Building the Kantorovich potential of three atoms on 8 sites of a face-centred cubic lattice

A finite lattice model has three atoms, at most one per site. With coordinates in units of 1/√2, the sites are A (0,0,0), B (0,1,1), C (2,1,1), D (1,2,1), E (2,0,2), F (2,2,2), G (2,1,3), H (1,2,3). The soft-core pair energy 200/(1 + r⁶/64) is rounded to w = 197, 178, 141, 100, 46, 31 at squared distances r² = 1, 2, 3, 4, 6, 7. The mean occupations are ρ = A 0.1, B 0.15, C 0.4, D 0.35, E 0.35, F 0.65, G 0.55, H 0.45. A plan is a mixture of configurations (lists of occupied sites) with these means, and V is the least mean repulsion of any plan. No quantum state with these occupations has less.

The pair energies are
    B   C   D   E   F   G   H
A 197 141 141 100  46  31  31
B     178 197 141 141 100 141
C         197 197 197 178 141
D             141 197 141 178
E                 178 197 141
F                     197 197
G                         197

Given any potential u on the sites, call a configuration's repulsion minus its sum of u its net energy. If c is the lowest of the 56 net energies, averaging gives V ≥ c + Σ u_i ρ_i. Start from the Fermi–Amaldi potential, 2/3 of Σ_{j≠i} w_ij ρ_j, rounded: u = A 154, B 280, C 312, D 305, E 298, F 289, G 283, H 286. The lowest is AEH, with c = 272 − 154 − 298 − 286 = −466, so V ≥ −466 + 865.45 = 399.45.

If every lowest configuration has at most k atoms in a set S, but ρ(S) > k, raising u on S by δ gains δ(ρ(S) − k), until a fuller configuration ties. Each step scans many sets for an S with a large gain. It lists the configurations that are lowest, then one that ties with them soonest and its present net energy. A site written twice counts double, and is raised by 2δ.
1. S = CDEF has ρ = 1.75 but gets 1 from AEH. DEH has 2 there, at 460 − 305 − 298 − 286 = −429, so δ = 37. Now u = (154, 280, 349, 342, 335, 326, 283, 286), c = −503, V ≥ 427.2.
2. S = BCDFGH has ρ = 2.55 but gets at most 2 from AEH, DEH. BDG has 3 there, at 438 − 280 − 342 − 283 = −467, so δ = 36. Now u = (154, 316, 385, 378, 335, 362, 319, 322), c = −575, V ≥ 447.
3. S = CEFG has ρ = 1.95 but gets 1 from BDG, DEH. CDG has 2 there, at 516 − 385 − 378 − 319 = −566, so δ = 9. Now u = (154, 316, 394, 378, 344, 371, 328, 322), c = −584, V ≥ 455.55.
4. S = F has ρ = 0.65 but gets none from BDG, CDG, DEH. AFG has 1 there, at 274 − 154 − 371 − 328 = −579, so δ = 5. Now u = (154, 316, 394, 378, 344, 376, 328, 322), c = −584, V ≥ 458.8.
5. S = CFH has ρ = 1.5 but gets at most 1 from AFG, BDG, CDG, DEH. CEH has 2 there, at 479 − 394 − 344 − 322 = −581, so δ = 3. Now u = (154, 316, 397, 378, 344, 379, 328, 325), c = −587, V ≥ 460.3.
6. S = CFGH has ρ = 2.05 but gets at most 2 from AFG, CDG, CEH, DEH. CFH has 3 there, at 535 − 397 − 379 − 325 = −566, so δ = 21. Now u = (154, 316, 418, 378, 344, 400, 349, 346), c = −629, V ≥ 461.35.
7. S = DEFGH has ρ = 2.35 but gets 2 from AFG, CDG, CEH, CFH. DEH has 3 there, at 460 − 378 − 344 − 346 = −608, so δ = 21. Now u = (154, 316, 418, 399, 365, 421, 370, 367), c = −671, V ≥ 468.7.
8. S = B has ρ = 0.15 but gets none from AFG, CDG, CEH, CFH, DEH. BFG has 1 there, at 438 − 316 − 421 − 370 = −669, so δ = 2. Now u = (154, 318, 418, 399, 365, 421, 370, 367), c = −671, V ≥ 469.
9. S = CDEEFFGGH has ρ = 4.3 but gets 4 from AFG, BFG, CDG, CEH, CFH, DEH. DEF has 5 there, at 516 − 399 − 365 − 421 = −669, so δ = 2. Now u = (154, 318, 420, 401, 369, 425, 374, 369), c = −679, V ≥ 469.6.

No set is short now, yet the lowest configurations still can't be mixed into ρ. Maximizing over all potentials at once, a linear program, gives u = (140, 304, 420, 401, 383, 439, 402, 383), c = −707 and V ≥ 473.8. Its lowest configurations do yield a plan, which attains that bound:
probability | configuration | repulsion | sum of u
0.4 | CFH | 197 + 141 + 197 = 535 | 1242
0.3 | DEG | 141 + 141 + 197 = 479 | 1186
0.15 | BFG | 141 + 100 + 197 = 438 | 1145
0.1 | AFG | 46 + 31 + 197 = 274 | 981
0.05 | DEH | 141 + 178 + 141 = 460 | 1167
Hence V = 0.4·535 + 0.3·479 + 0.15·438 + 0.1·274 + 0.05·460 = 473.8, which is 174.88 below the mean field, Σ_{i<j} w_ij ρ_i ρ_j = 648.68. Relative to that 174.88, the gap was 43% initially, 15% after step 2, 7.7% after step 5, 2.9% after step 7 and 2.4% after step 9.